Cutting a 16-site piece of the square lattice into fragments: lower bounds in the Hubbard model

The sites, with one orbital each, lie on a square grid:

 1   2   3   4   5       6   7
 8   9  10  11  12  13  14  15
                    16

The 20 nearest-neighbour bonds are 1–2–3–4–5, 6–7, 8–9–…–15, 1–8, 2–9, 3–10, 4–11, 5–12, 6–14, 7–15 and 13–16. The Hamiltonian is H = −Σ tᵢⱼhᵢⱼ + U Σ nᵢ↑nᵢ↓, where hᵢⱼ = Σσ (c†ᵢσ cⱼσ + h.c.) hops along a bond. The hopping tᵢⱼ is 2 on 12–13, and 1 on the other bonds, with U = 4.

We bound E₀, the lowest energy of this finite lattice model with 14 electrons, using interacting pieces of at most six sites.

Bounds are rounded outwards (lower ones down, upper ones up), unless marked “about”. Gaps and percentages come from the printed numbers.

From above, the best determinant found, which breaks spin symmetry with |n↑ − n↓| up to 0.88, gives −11.502 and a matrix-product state of bond dimension 200 gives E₀ ≤ −13.327, with a hopping energy of −18.2. For a lower bound, put xᵢ = nᵢ − 1 and qᵢ = xᵢ²/2. Since Σxᵢ = −2, the on-site terms equal 4Σqᵢ − 4, and any multiple μ(Σxᵢ + 2) can be subtracted. If H is cut into pieces, E₀ is at least the sum of their lowest eigenvalues, each taken over all electron numbers N and spins S (Anderson's bound).

Start with the bonds. Each term is shared equally among those of the 20 pieces that contain it. Here μ = −2.4, which leaves a constant of 0.8. Like pieces share a row.

piece | how many | N, S | energy ≥
−h₁₂ + 2q₁ + (4/3)q₂ + 1.2x₁ + 0.8x₂ | 6 | 2, 0 | −1.350
−h₁₈ + 2(q₁ + q₈) + 1.2(x₁ + x₈) | 3 | 2, 0 | −1.237
−h₂₃ + (4/3)(q₂ + q₃) + 0.8(x₂ + x₃) | 9 | 2, 0 | −1.442
−2h₁₂,₁₃ + (4/3)(q₁₂ + q₁₃) + 0.8(x₁₂ + x₁₃) | 1 | 2, 0 | −3.389
−h₁₃,₁₆ + (4/3)q₁₃ + 4q₁₆ + 0.8x₁₃ + 2.4x₁₆ | 1 | 1, 1/2 | −1.276

So E₀ ≥ 0.8 − 6×1.350 − 3×1.237 − 9×1.442 − 3.389 − 1.276 = −28.654. The pieces' ground states disagree: ⟨q₁₂⟩ is 0.158 in {5, 12} but 0.209 in {12, 13} (the symmetry-averaged trial state has 0.188). Moving a little of a term to the piece where it contributes the higher energy raises the sum.

The next table tunes the shares, then adds a free-electron piece that spans the whole graph (its minimum is −Σ|one-electron levels|), and then lets overlapping pieces trade terms Sᵢ·Sⱼ, xᵢxⱼ and longer hops that cancel in the sum. Each entry has its own tuned μ. A piece that lies inside a larger one is dropped. A linking piece is a bond that those rings miss, with its neighbours if that makes at most six.

pieces | how many | sites in each | equal | tuned | free piece | trades | gap/hopping energy | seconds
bonds | 20 | 2 | −28.56 | −28.22 | −19.26 | −19.26 | 33% | 2.1
stars (a site and its neighbours) | 15 | 3–4 | −18.67 | −17.23 | −16.80 | −16.45 | 17% | 3.4
connected triples | 33 | 3 | −21.45 | −20.57 | −17.99 | −17.59 | 23% | 7.8
squares with linking pieces | 7 | 4–6 | −16.97 | −16.12 | −15.75 | −15.62 | 13% | 11
connected sets of four | 49 | 4 | −20.10 | −15.57 | −15.54 | −15.21 | 10% | 43
fused squares (joined in pairs where they share a bond) with linking pieces | 6 | 4–6 | −15.43 | −14.37 | −14.37 | −14.28 | 5.2% | 20
bonds with all their neighbours | 11 | 5–6 | −16.53 | −14.30 | −14.30 | −14.18 | 4.7% | 64

For the bonds with all their neighbours, the three steps remove 70%, 0% and 4% of the equal shares' gap. The connected sets of four end above the squares with linking pieces, although the latter have up to six sites. Without the free piece, the tuned bonds do worse than simply dropping U, which gives about −21.15.

Here is a whole certificate on the fused squares with linking pieces, with the shares from the column “tuned” rounded. Here μ = −1.25, which leaves a constant of −1.5. A piece's slack is its mean in the trial state less its bound.

piece | copies | N, S | energy ≥ | slack
−(h₁₂ + h₁₈ + h₈₉) − 0.65h₂₃ − 0.8h₂₉ − 0.25h₃,₁₀ − 0.6h₉,₁₀ + 4(q₁ + q₈) + 3.4q₂ + 1.3q₃ + 3.3q₉ + 1.1q₁₀ + 1.25(x₁ + x₈) + x₂ + x₉ + 0.4(x₃ + x₁₀) | 1 | 6, 0 | −2.954 | 0.132
−0.35h₂₃ − 0.2(h₂₉ + h₄,₁₁) − 0.3h₃₄ − 0.5h₃,₁₀ − 0.4h₉,₁₀ − 0.45h₁₀,₁₁ + 0.6q₂ + 1.55q₃ + 0.55q₄ + 0.7q₉ + 1.85q₁₀ + 0.95q₁₁ + 0.25(x₂ + x₉) + 0.45(x₃ + x₁₀) + 0.2x₄ + 0.35x₁₁ | 1 | 5, 1/2 | −1.453 | 0.156
−0.7h₃₄ − 0.25h₃,₁₀ − h₄₅ − 0.8h₄,₁₁ − 0.45(h₅,₁₂ + h₁₁,₁₂) − 0.55h₁₀,₁₁ + 1.15q₃ + 3.45q₄ + 3.35q₅ + 1.05q₁₀ + 2.55q₁₁ + 0.55q₁₂ + 0.4(x₃ + x₁₀) + 1.05x₄ + 1.1x₅ + 0.8x₁₁ + 0.2x₁₂ | 1 | 6, 0 | −2.522 | 0.312
−0.55(h₅,₁₂ + h₁₁,₁₂) − 1.8h₁₂,₁₃ − 0.75h₁₃,₁₄ − 0.85h₁₃,₁₆ + 0.65q₅ + 0.5q₁₁ + 3.25q₁₂ + 3.45q₁₃ + 1.1q₁₄ + 3.4q₁₆ + 0.15x₅ + 0.1x₁₁ + 0.95x₁₂ + 1.1x₁₃ + 0.35x₁₄ + 1.05x₁₆ | 1 | 6, 0 | −3.323 | 0.321
−(h₆₇ + h₇,₁₅) − 0.9(h₆,₁₄ + h₁₄,₁₅) + 3.85(q₆ + q₁₅) + 4q₇ + 2.15q₁₄ + 1.2(x₆ + x₁₅) + 1.25x₇ + 0.75x₁₄ | 1 | 4, 0 | −2.109 | 0.092
−0.1(h₆,₁₄ + h₁₄,₁₅) − 0.2h₁₂,₁₃ − 0.25h₁₃,₁₄ − 0.15h₁₃,₁₆ + 0.15(q₆ + q₁₅) + 0.2q₁₂ + 0.55q₁₃ + 0.75q₁₄ + 0.6q₁₆ + 0.05(x₆ + x₁₅) + 0.1x₁₂ + 0.15(x₁₃ + x₁₄) + 0.2x₁₆ | 1 | 4, 0 | −0.570 | 0.090

So E₀ ≥ −1.5 − 2.954 − 1.453 − 2.522 − 3.323 − 2.109 − 0.570 = −14.431. The slacks add up to 1.103, which is this certificate's gap up to rounding, and 29% of that lies in the piece on {5, 11, 12, 13, 14, 16}. The best entry in the table of all the cuts gives −14.18 ≤ E₀ ≤ −13.327.